Critical couplings of the finite-range well r − 1 − ln r, from Birman–Schwinger traces

In the continuum in three dimensions, H = −∇² − g v(r) (ħ = 1, mass ½), with v(r) = r − 1 − ln r for r < 1 and v = 0 beyond. Bound states with ℓ = 0 appear at couplings g₁ < g₂ < …. Bound the first two from the sums Tₙ = Σⱼ gⱼ⁻ⁿ, then repeat for ℓ = 1 and for ℓ = 2.

Bounds are rounded outwards (lower ones down, upper ones up). Percentages come from the printed numbers.

At zero energy the radial function is f, with f″ + 2f′/r = −g v f and f(0) = 1. It joins 1/r at r = 1 when the Jost function D(g) = f(1) + f′(1) vanishes. In f = Σ(−g)ⁿfₙ, with f₀ = 1, the step from v fₙ to fₙ₊₁ turns r^p into r^(p+2)/((p + 2)(p + 3)). Logarithms follow by differentiating in p. With D = Σ(−g)ⁿdₙ, so that dₙ₊₁ = ∫₀¹ r v fₙ dr:

v f₀ = −1 − ln(r) + r
f₁ = −r²/36 − r² ln(r)/6 + r³/12
d₁ = −1/2 + 1/4 + 1/3 = 1/12 ≈ 0.08333333
v f₁ = r²/36 + 7r² ln(r)/36 + r² ln²(r)/6 − r³/9 − r³ ln(r)/4 + r⁴/12
f₂ = −r⁴/2250 + r⁴ ln(r)/450 + r⁴ ln²(r)/120 − 7r⁵/10800 − r⁵ ln(r)/120 + r⁶/504
d₂ = 1/144 − 7/576 + 1/192 − 1/45 + 1/100 + 1/72 = 1/600 ≈ 0.001666667
d₃ = 38861/2667168000, d₄ ≈ 7.097991×10⁻⁸, d₅ ≈ 2.199631×10⁻¹⁰

Decimals are shown rounded, and later steps use unrounded values. D is the determinant Π(1 − g/gⱼ) of a positive kernel, so T₁ = d₁, T₂ = d₁T₁ − 2d₂, and so on by Newton's identities:

T₂ = 1/144 − 1/300 = 13/3600 ≈ 0.003611111
T₃ = 13/43200 − 1/7200 + 38861/889056000 = 182921/889056000 ≈ 0.0002057474
T₄ ≈ 0.00001714562 − 6.018519×10⁻⁶ + 1.214178×10⁻⁶ − 2.839196×10⁻⁷ ≈ 0.00001205736
T₅ ≈ 7.096668×10⁻⁷

Positivity means Tₙ^(−1/n) < g₁ < Tₙ₋₁/Tₙ. By Bonferroni's inequalities, the first zero of D cut off at order n is a lower bound for odd n and an upper one for even n. A validated node count gives 16.974854 < g₁ < 16.974855, and brackets give each printed bound's relative error, from the middle of that interval.

n | Tₙ^(−1/n) | Tₙ₋₁/Tₙ | zero at order n
1 | 12.0 (29%) | none | 12.0 (29%)
2 | 16.64 (2.0%) | 23.1 (36%) | 20.0 (18%)
3 | 16.939 (0.21%) | 17.56 (3.4%) | 16.83 (0.85%)
4 | 16.9701 (0.028%) | 17.065 (0.53%) | 16.9828 (0.047%)
5 | 16.97419 (0.0039%) | 16.991 (0.095%) | 16.97456 (0.0017%)

Four traces also define a 2×2 Ritz problem, (T₁ − gT₂)(T₃ − gT₄) = (T₂ − gT₃)², or g² − 216.6426g + 3397.306 = 0. Its roots G₁ ≈ 17.0185 and G₂ ≈ 199.62 give g₁ ≤ 17.019, 2.0 times closer than T₃/T₄, and g₂ ≤ 200. Taking G₂⁻⁴ ≈ 6.30×10⁻¹⁰ out of T₄ raises that trace's bound from 16.97019 to g₁ ≥ 16.97042, which removes 4.9% of its error. Taking G₁⁻² ≈ 0.0034527 out of T₂ gives g₂ ≥ 79.4, which is 15% below the node count's g₂ ≈ 93.894.

For ℓ = 1, the divisor is (p + 2)(p + 5) and D = f(1) + f′(1)/3:
v f₀ = −1 − ln(r) + r
f₁ = −3r²/100 − r² ln(r)/10 + r³/18
d₁ = −1/6 + 1/12 + 1/9 = 1/36 ≈ 0.02777778
v f₁ = 3r²/100 + 13r² ln(r)/100 + r² ln²(r)/10 − 77r³/900 − 7r³ ln(r)/45 + r⁴/18
f₂ = 13r⁴/137200 + 9r⁴ ln(r)/4900 + r⁴ ln²(r)/280 − 7r⁵/8000 − 7r⁵ ln(r)/1800 + r⁶/972
d₂ = 1/400 − 13/4800 + 1/960 − 77/13500 + 7/3375 + 1/324 = 47/162000 ≈ 0.0002901235
d₃ ≈ 1.608005×10⁻⁶, d₄ ≈ 5.532743×10⁻⁹
T₂ = 1/1296 − 47/81000 = 31/162000 ≈ 0.0001913580
T₃ = 31/5832000 − 47/5832000 + 810587/168031584000 = 69919/33606316800 ≈ 2.080531×10⁻⁶
T₄ ≈ 5.779254×10⁻⁸ − 5.551745×10⁻⁸ + 4.466681×10⁻⁸ − 2.213097×10⁻⁸ ≈ 2.481093×10⁻⁸
Then g² − 694.4041g + 50516.91 = 0, so 79.68 ≤ g₁ ≤ 82.6 and, from T₂, 149 ≤ g₂ ≤ 612.

For ℓ = 2, the divisor is (p + 2)(p + 7) and D = f(1) + f′(1)/5:
v f₀ = −1 − ln(r) + r
f₁ = −5r²/196 − r² ln(r)/14 + r³/24
d₁ = −1/10 + 1/20 + 1/15 = 1/60 ≈ 0.01666667
v f₁ = 5r²/196 + 19r² ln(r)/196 + r² ln²(r)/14 − 79r³/1176 − 19r³ ln(r)/168 + r⁴/24
f₂ = 41r⁴/285768 + 5r⁴ ln(r)/3969 + r⁴ ln²(r)/504 − 391r⁵/588000 − 19r⁵ ln(r)/8400 + r⁶/1584
d₂ = 1/784 − 19/15680 + 1/2240 − 79/29400 + 19/21000 + 1/720 = 103/882000 ≈ 0.0001167800
d₃ ≈ 4.683781×10⁻⁷, d₄ ≈ 1.230706×10⁻⁹
T₂ = 1/3600 − 103/441000 = 13/294000 ≈ 0.00004421769
T₃ = 13/17640000 − 103/52920000 + 25971761/18483474240000 ≈ 1.957615×10⁻⁷
T₄ ≈ 3.26269199×10⁻⁹ − 5.16374350×10⁻⁹ + 7.80630087×10⁻⁹ − 4.92282585×10⁻⁹ ≈ 9.824235×10⁻¹⁰
Then g² − 1507.956g + 255472.4 = 0, so 178.6 ≤ g₁ ≤ 195 and, from T₃, 255 ≤ g₂ ≤ 1314.

In these two cases node counts give g₁ ≈ 80.198 and 182.30, and g₂ ≈ 203.25 and 350.90, so g₂/g₁ goes from 5.53 to 2.53 and 1.92. Bargmann's 1/T₁ now falls short of g₁ by 55% and 67%, and T₂^(−1/2) by 9.9% and 18%. These intervals don't order the second ℓ = 0 level and the first ℓ = 2 level, which the node count puts at g ≈ 93.894 and 182.30.